Charge transfer with seven strictly correlated electrons on 7 sites of a face-centred cubic lattice

A finite lattice model has seven electrons, at most two per site. With coordinates in units of 1/√2, the sites are A (1,1,0), B (2,2,0), C (1,0,1), D (1,2,1), E (1,1,2), F (0,2,2), G (1,2,3). The softened Coulomb pair energy 240/(r + 2) is rounded to w = 80, 70, 64, 60, 57 at squared distances r² = 1, 2, 3, 4, 5. A pair on one site has w = 120. For 0 ≤ x ≤ 1 the mean occupations are ρ = A 1, B 0.6, C 2 − x, D 0.5 + x, E 1.5 − x, F 0.6 + x, G 0.8. A plan is a mixture of configurations (lists of occupied sites) with these means, and V(x) is the least mean repulsion of any plan.

The pair energies are
    A   B   C   D   E   F   G
A 120  80  80  80  70  64  57
B     120  64  80  64  60  57
C         120  70  80  64  60
D             120  80  80  70
E                 120  80  80
F                     120  80
G                         120

Lower bounds. For a potential u on the sites, let c be the least of repulsion minus summed u over the 393 configurations. Averaging over a plan gives V(x) ≥ c + Σ u_i ρ_i(x), a line of slope u_D + u_F − u_C − u_E. Each u below is optimal at the stated x, and a configuration that attains c is in brackets.
1. At x = 0, u = (45, 0, 81, 61, 101, 23, 1) has c = 1546 − 370 = 1176 (ABCCDEG) and Σuρ = 403.6 − 98x, so V ≥ 1579.6 − 98x.
2. At x = 1, u = (37, 1, 44, 100, 50, 68, 0) has c = 1546 − 350 = 1196 (ABCDDFG) and Σuρ = 291.4 + 74x, so V ≥ 1487.4 + 74x.
3. Lines 1 and 2 cross at x ≈ 0.54, where u = (50, 5, 74, 90, 70, 64, 0) has c = 1574 − 427 = 1147 (ABCCDEF) and Σuρ = 389.4 + 10x, so V ≥ 1536.4 + 10x.
4. Lines 1 and 3 cross at x = 0.4, where u = (47, 5, 74, 66, 90, 58, 0) has c = 1574 − 414 = 1160 (ABCCDEF) and Σuρ = 400.8 − 40x, so V ≥ 1560.8 − 40x.
5. Lines 2 and 3 cross at x ≈ 0.77, where u = (40, 0, 57, 95, 63, 77, 13) has c = 1564 − 409 = 1155 (ABCDEFF) and Σuρ = 352.6 + 52x, so V ≥ 1507.6 + 52x.
6. Lines 1 and 4 cross at x ≈ 0.32, where u = (47, 5, 74, 66, 90, 28, 0) has c = 1574 − 384 = 1190 (ABCCDEF) and Σuρ = 382.8 − 70x, so V ≥ 1572.8 − 70x.
7. Lines 3 and 4 cross at x ≈ 0.49, where u = (50, 5, 74, 72, 90, 64, 0) has c = 1574 − 429 = 1145 (ABCCDEF) and Σuρ = 410.4 − 28x, so V ≥ 1555.4 − 28x.
8. Lines 3 and 5 cross at x ≈ 0.69, where u = (45, 0, 69, 95, 75, 77, 13) has c = 1564 − 438 = 1126 (ABCDEFF) and Σuρ = 399.6 + 28x, so V ≥ 1525.6 + 28x.
9. Lines 2 and 5 cross at x ≈ 0.92, where u = (37, 1, 44, 96, 50, 64, 0) has c = 1546 − 338 = 1208 (ABCDDFG) and Σuρ = 287 + 66x, so V ≥ 1495 + 66x.
10. Lines 1 and 6 cross at x ≈ 0.24, where u = (46, 1, 80, 62, 100, 24, 0) has c = 1546 − 369 = 1177 (ABCCDEG) and Σuρ = 402 − 94x, so V ≥ 1579 − 94x.
11. Lines 6 and 10 cross at x ≈ 0.26, where u = (43, 1, 70, 62, 90, 24, 0) has c = 1546 − 336 = 1210 (ABCCDEG) and Σuρ = 364 − 74x, so V ≥ 1574 − 74x.

Upper bounds. At both ends, and wherever the highest line changes, a plan attains it:
x = 0: 0.3 ABCCEFG + 0.3 ACCDEEG + 0.2 ABCCEEF + 0.1 ABCCDEG + 0.1 ACCDEFG costs 0.3·1508 + 0.3·1647 + 0.2·1608 + 0.1·1546 + 0.1·1569 = 1579.6.
Lines 1 and 10, x = 0.6/4 = 0.15: 0.4 ACCDEFG + 0.2 ABCCEEF + 0.15 ABCCEFG + 0.15 ABCDEEG + 0.1 ABCCDEG costs 0.4·1569 + 0.2·1608 + 0.15·1508 + 0.15·1566 + 0.1·1546 = 1564.9.
Lines 10 and 11, x = 5/20 = 0.25: 0.4 ACCDEFG + 0.25 ABCCEFG + 0.2 ABCDEEF + 0.1 ABCCDEG + 0.05 ABCDEEG costs 0.4·1569 + 0.25·1508 + 0.2·1590 + 0.1·1546 + 0.05·1566 = 1555.5.
Lines 11 and 6, x = 1.2/4 = 0.3: 0.4 ACCDEFG + 0.2 ABCCEFG + 0.2 ABCDEEF + 0.1 ABCCDEG + 0.1 ABCDEFG costs 0.4·1569 + 0.2·1508 + 0.2·1590 + 0.1·1546 + 0.1·1500 = 1551.8.
Lines 6 and 4, x = 12/30 = 0.4: 0.4 ACCDEFG + 0.3 ABCDEFG + 0.1 ABCCDEF + 0.1 ABCCEFG + 0.1 ABCDEEF costs 0.4·1569 + 0.3·1500 + 0.1·1574 + 0.1·1508 + 0.1·1590 = 1544.8.
Lines 4 and 7, x = 5.4/12 = 0.45: 0.4 ABCDEFG + 0.4 ACCDEFG + 0.1 ABCCDEF + 0.05 ABCCEFF + 0.05 ABCDEEF costs 0.4·1500 + 0.4·1569 + 0.1·1574 + 0.05·1566 + 0.05·1590 = 1542.8.
Lines 7 and 3, x = 19/38 = 0.5: 0.4 ABCDEFG + 0.4 ACCDEFG + 0.1 ABCCDEF + 0.1 ABCDEFF costs 0.4·1500 + 0.4·1569 + 0.1·1574 + 0.1·1564 = 1541.4.
Lines 3 and 8, x = 10.8/18 = 0.6: 0.4 ABCDEFG + 0.3 ACCDEFG + 0.2 ABCDEFF + 0.1 ACCDDFG costs 0.4·1500 + 0.3·1569 + 0.2·1564 + 0.1·1589 = 1542.4.
Lines 8 and 5, x = 18/24 = 0.75: 0.4 ABCDEFG + 0.2 ABCDEFF + 0.15 ACCDFFG + 0.15 ACDDEFG + 0.1 ACCDDFG costs 0.4·1500 + 0.2·1564 + 0.15·1571 + 0.15·1595 + 0.1·1589 = 1546.6.
Lines 5 and 9, x = 12.6/14 = 0.9: 0.3 ABCDFFG + 0.3 ACDDEFG + 0.2 ABCDEFF + 0.1 ABCDEFG + 0.1 ACCDDFG costs 0.3·1514 + 0.3·1595 + 0.2·1564 + 0.1·1500 + 0.1·1589 = 1554.4.
Lines 9 and 2, x = 7.6/8 = 0.95: 0.35 ABCDFFG + 0.35 ACDDEFG + 0.2 ABCDEFF + 0.05 ABCDDFG + 0.05 ACCDDFG costs 0.35·1514 + 0.35·1595 + 0.2·1564 + 0.05·1546 + 0.05·1589 = 1557.7.
x = 1: 0.3 ABCDFFG + 0.3 ACDDEFG + 0.2 ABCDEFF + 0.1 ABCDDFG + 0.1 ACDDFFG costs 0.3·1514 + 0.3·1595 + 0.2·1564 + 0.1·1546 + 0.1·1613 = 1561.4.
Mixing neighbouring plans attains it in between, so V is exact throughout. Its greatest sag below its end-to-end chord is 29.1, and relative to that the largest gap was 50% with 2 lines, 15% with 3, 12% with 4, 7.8% with 5, 5.3% with 6 or 7, 1.3% with 8 or 9 and 0.57% with 10.

At a kink two potentials are optimal, so their difference stops a combination of counts n from fluctuating:
x | slope | in every optimal plan
0.15 | −98 → −94 | n(CEG) = 4
0.25 | −94 → −74 | 10n(CE) + 3n(A) = 33
0.3 | −74 → −70 | n(EG) = 2
0.4 | −70 → −40 | n(F) = 1
0.45 | −40 → −28 | 2n(DF) + n(A) = 5
0.5 | −28 → 10 | 9n(D) − 10n(E) = −1
0.6 | 10 → 28 | 9n(FG) + 5n(DE) = 28
0.75 | 28 → 52 | 12n(CE) + 5n(A) = 29
0.9 | 52 → 66 | 7n(BD) + 5n(A) = 19
0.95 | 66 → 74 | n(DF) = 3
For any bias b between −28 and 10, V(x) − bx is least at x = 0.5.